Closed-form bounds for a C₁₉H₁₅ radical with three hexagons in the Hubbard model

The molecule is C₁₉H₁₅, with the SMILES C=Cc1cccc2cccc([CH]c3ccccc3)c12. Its 19 carbons, numbered in that order, have one π orbital each, and the 21 bonds are 1–2–…–18, 3–19, 7–19, 11–19 and 13–18. The Hamiltonian is H = −t Σ hᵢⱼ + U Σ nᵢ↑nᵢ↓, where hᵢⱼ = Σσ (c†ᵢσ cⱼσ + h.c.) hops along a bond. Here t = 1 and U = 2.4, so energies are in units of t.

We bracket E₀, the lowest energy of this finite lattice model with 19 π electrons, from the bond graph and its spectrum. Working figures are rounded, while bounds come from interval arithmetic.

Bounds are rounded outwards (lower ones down, upper ones up), and working figures to the nearest. Gaps and percentages come from the printed bounds, and a percentage after “at least” is rounded down.

The graph is bipartite, with the 10 atoms 2, 4, 6, 8, 10, 12, 14, 16, 18 and 19 on one sublattice and nine on the other, so by Lieb's theorem the ground state has spin 1/2. Its adjacency matrix A has one zero eigenvalue, and the others are ±x, where y = x² solves y⁹ − 21y⁸ + 182y⁷ − 852y⁶ + 2369y⁵ − 4049y⁴ + 4243y³ − 2615y² + 849y − 107 = 0. So x = 2.43022, 2.12267, 1.76751, 1.57668, 1.29146, 1 (three times) and 0.55716. Dropping the repulsion gives E₀ ≥ −2Σx ≥ −25.492.

At half filling the repulsion equals 1.2Σ(nᵢ − 1)². Shared equally among each atom's bonds, it leaves 21 dimers, whose lowest states are singlets at w/2 − √(w²/4 + 4), with w the mean of 2.4/degree over the two ends.

degrees | bonds | w | energy ≥
1 and 2 | 1 | 9/5 | −1.2932
2 and 2 | 8 | 6/5 | −1.4881
2 and 3 | 9 | 1 | −1.5616
3 and 3 | 3 | 4/5 | −1.6397

These add up to −32.1715, worse than dropping the repulsion. Give each atom all of its repulsion and half of each hop. Its d neighbours act as one orbital with hopping √d/2, so that star's lowest energy is 0.6 − √(0.36 + d). With one of degree 1, 13 of degree 2 and five of degree 3, E₀ ≥ −0.5662 − 13×0.9363 − 5×1.2331 = −18.9036.

Langer and Mattis's bound splits H − 11.4 by spin, into two copies of Tσ + 0.6Σsᵢ(nᵢσ − ½), where Tσ is one spin's hopping and sᵢ = 2nᵢ,−σ − 1 = ±1 is conserved. With s the diagonal matrix of those signs, each is at least −½tr√(A² + 0.36 − 0.6(As + sA)). Changing sign on one sublattice reverses only the last term, so by concavity it can be dropped:
E₀ ≥ 11.4 − tr√(A² + 0.36) ≈ 11.4 − 2(2.5032 + 2.2058 + 1.8666 + 1.6870 + 1.4240 + 3×1.1662 + 0.8188) − 0.6 = −17.2080, and the certified bound is E₀ ≥ −17.208.

For upper bounds, let the two spins fill the negative levels of −A with opposite staggered potentials ±Δ. At Δ = 0.5, with ω = √(x² + Δ²), each eigenvalue ±x contributes −x²/ω to the hopping energy and Δ/ω to the total staggered moment.

x | eigenvalues | ω | x²/ω | Δ/ω
2.43022 | 2 | 2.4811 | 2.3804 | 0.2015
2.12267 | 2 | 2.1808 | 2.0661 | 0.2293
1.76751 | 2 | 1.8369 | 1.7007 | 0.2722
1.57668 | 2 | 1.6541 | 1.5029 | 0.3023
1.29146 | 2 | 1.3849 | 1.2043 | 0.3610
1.00000 | 6 | 1.1180 | 0.8945 | 0.4472
0.55716 | 2 | 0.7486 | 0.4147 | 0.6679
0.00000 | 1 | 0.5000 | 0.0000 | 1.0000

The hopping energy is −23.9052, and the moment per atom is m = 0.40798. Each atom's double occupancy is (1 − mᵢ²)/4, and uneven moments only lower the total, so this spin-density wave's repulsion is at most 11.4(1 − m²) ≈ 9.5025, and E₀ ≤ −14.402. A self-consistent unrestricted determinant reaches −14.463, with |n↑ − n↓| = 0.61 (1), 0.58 (12), 0.45 (2), 0.43 (8, 10), 0.41 (6), 0.40 (4), 0.37 (14, 18), 0.35 (9, 16), 0.34 (5), 0.32 (3), 0.31 (11, 15, 17), 0.30 (19), 0.27 (13) and 0.26 (7) on the atoms in brackets.

A product of singlets puts the six-electron ground state on the hexagons {3, 4, 5, 6, 7, 19} and {13, 14, 15, 16, 17, 18} (at most −4.9928 each) and the two-electron one on 1–2, 9–10 and 11–12 (1.2 − √5.44 = −1.1324 each), and leaves one electron on atom 8. The other six bonds average to zero, so E₀ ≤ −13.382.

With the unrestricted determinant, −17.208 ≤ E₀ ≤ −14.463, a gap of 19% of that state's binding energy from separate atoms. A matrix-product state of bond dimension 200 reaches −16.073, so at least 58% of that gap is on the upper side. The ground state is also a trial state at any other U′, with energy E₀ + (U′ − 2.4)D, where D = Σ⟨nᵢ↑nᵢ↓⟩. Langer and Mattis's bound is −23.361 at U′ = 0.5 and −12.183 at U′ = 5, so (−12.183 + 16.073)/2.6 ≤ D ≤ (−16.073 + 23.361)/1.9. The mean double occupancy D/19 therefore lies between 0.078 and 0.202.